Sturmian bounds for H₅⁴⁺ as a piece of the body-centred cubic lattice

Nuclei 1–5, each of charge 1, are fixed at (0,0,2), (1,1,1), (2,0,0), (3,1,1) and (4,2,2), in units of 2/√3. An electron in ℝ³, at distances r₁, …, r₅ from them, has H = −½Δ − 1/r₁ − … − 1/r₅ in atomic units. We enclose its ground energy E.

Bounds are rounded outwards (lower ones down, upper ones up), and the ratios Mv/v up for E's lower bound and down for its upper one. Gaps and percentages of −E come from the printed bounds.

The point group is C₁, and no two sites are equivalent. The table gives the distances Rᵢⱼ, the potential of the other charges Zⱼ, and ⟨H⟩ (rounded up) in each nucleus's own 1s orbital. Distances, overlaps and matrices are shown rounded, but used unrounded.
site | to 1 | to 2 | to 3 | to 4 | to 5 | Σ Zⱼ/Rᵢⱼ | 1s energy
1 | 0 | 2 | 3.27 | 3.83 | 5.16 | 1.26 | −1.73
2 | 2 | 0 | 2 | 2.31 | 3.83 | 1.69 | −2.12
3 | 3.27 | 2 | 0 | 2 | 4 | 1.56 | −1.99
4 | 3.83 | 2.31 | 2 | 0 | 2 | 1.69 | −2.12
5 | 5.16 | 3.83 | 4 | 2 | 0 | 1.20 | −1.67
Site 2 gives E ≤ −2.12, and merging all 5 units of charge gives E ≥ −12.5.

In the inner product of −½Δ + k²/2, k/rᵢ = Σₙ Pᵢₙ/n, where Pᵢₙ projects on the n² Sturmians of shell n about site i (hydrogen orbitals, all with exponent k). So H ≥ −k²/2 exactly when K = Σ ZᵢPᵢₙ/n is at most k (Birman–Schwinger). Past shell N, replacing 1/n by 1/(N+1) raises K and gives a lower bound on E, while replacing it by 0 gives an upper bound. As Σₙ Pᵢₙ = 1, either leaves a finite matrix.

For N = 1, K ≤ 2.5 + ½Σ ZᵢPᵢ₁, and that sum's nonzero eigenvalues are those of Mᵢⱼ = S(Rᵢⱼ)Zⱼ, with the overlap S(R) = (1+kR)e^(−kR). For a positive v, the top one lies between the least and greatest (Mv)ᵢ/vᵢ (Collatz–Wielandt). At k = 3.05, S(2) = 0.016, S(2.31) = 0.0070, S(3.27) = 0.00052 and the rest are under 0.0005. Here are M and a v:
M | 1 | 2 | 3 | 4 | 5 | v | Mv/v
1 | 1 | 0.016 | 0.001 | <0.001 | <0.001 | 1 | 1.017
2 | 0.016 | 1 | 0.016 | 0.007 | <0.001 | 1 | 1.039
3 | 0.001 | 0.016 | 1 | 0.016 | <0.001 | 1 | 1.033
4 | <0.001 | 0.007 | 0.016 | 1 | 0.016 | 1 | 1.039
5 | <0.001 | <0.001 | <0.001 | 0.016 | 1 | 1 | 1.017
So K ≤ 2.5 + 1.039/2 ≤ 3.05, and E ≥ −4.65125.
For the upper bound, K ≥ Σ ZᵢPᵢ₁. At k = 1.45, S(2) = 0.215, S(2.31) = 0.153, S(3.27) = 0.050, S(3.83) = 0.025, S(4) = 0.021 and S(5.16) = 0.0048. Here are M and a v:
M | 1 | 2 | 3 | 4 | 5 | v | Mv/v
1 | 1 | 0.215 | 0.050 | 0.025 | 0.005 | 1 | 1.585
2 | 0.215 | 1 | 0.215 | 0.153 | 0.025 | 2 | 1.487
3 | 0.050 | 0.215 | 1 | 0.215 | 0.021 | 2 | 1.464
4 | 0.025 | 0.153 | 0.215 | 1 | 0.215 | 2 | 1.487
5 | 0.005 | 0.025 | 0.021 | 0.215 | 1 | 1 | 1.525
So K reaches 1.464 ≥ 1.45, and E ≤ −1.05125.

More shells, with k tuned, give these bounds in interval arithmetic.
N | functions | tail 5/(N+1) | lower | upper | gap/(−E) | time
1 | 5 | 5/2 | −4.56 | −1.08 | 148% | 20 ms
2 | 25 | 5/3 | −2.94 | −1.55 | 59% | 20 ms
3 | 70 | 5/4 | −2.53 | −1.94 | 25% | 30 ms
4 | 150 | 1 | −2.43 | −2.17 | 11% | 40 ms
6 | 455 | 5/7 | −2.377 | −2.328 | 2.1% | 0.1 s
8 | 1020 | 5/9 | −2.368 | −2.348 | 0.85% | 0.9 s
10 | 1925 | 5/11 | −2.3643 | −2.3543 | 0.42% | 3.7 s
From N = 6 to 10 the gap falls like N^−3.1. The upper bound passes site 2's −2.12 by N = 4. An uncertified Ritz calculation in 251 Gaussians gives −2.361.

A cut only misprices the weight beyond it. Here, uncertified, are the N = 10 trial state's weights ⟨Pᵢₙ⟩ in percent, the Gaussians' ⟨1/rᵢ⟩ = −∂E/∂Zᵢ, and the same derivative of the N = 2 lower bound.
site | n=1 | 2 | 3 | 4 | 5 | 6 | n>6 | ⟨1/rᵢ⟩ | at N=2
1 | 2.8 | 9.2 | 22.9 | 30.3 | 19.9 | 7.5 | 7.4 | 0.391 | 0.792
2 | 30.8 | 31.3 | 23.3 | 9.9 | 2.0 | 1.0 | 1.7 | 0.788 | 1.17
3 | 22.1 | 32.3 | 29.8 | 10.6 | 2.2 | 1.2 | 1.8 | 0.708 | 1.14
4 | 27.7 | 28.8 | 25.7 | 12.2 | 2.5 | 1.1 | 2.0 | 0.749 | 1.13
5 | 1.5 | 5.7 | 16.5 | 26.9 | 24.9 | 13.9 | 10.6 | 0.343 | 0.754
So ⟨−½Δ⟩ ≈ −2.361 + 0.391 + 0.788 + 0.708 + 0.749 + 0.343 ≈ 0.62. Cutting only some sites from 6 shells to 2 drops the lower bound from −2.377 to −2.548 for {5} (7.3% of −E), −2.519 for {1} (6.0%), −2.419 for {4} (1.8%), −2.413 for {3} (1.5%) and −2.412 for {2} (1.5%).

Changing the charge of {4}, at N = 6:
charge | E
0.25 | [−1.950, −1.903]
0.5 | [−2.072, −2.026]
0.75 | [−2.210, −2.165]
1 | [−2.377, −2.328]
1.25 | [−2.604, −2.533]
1.5 | [−2.93, −2.79]
E is concave in it, with slope −⟨1/r₄⟩. So the chords from 1 to 0.5 and 1.25 prove 0.51 ≤ ⟨1/r₄⟩ ≤ 1.11.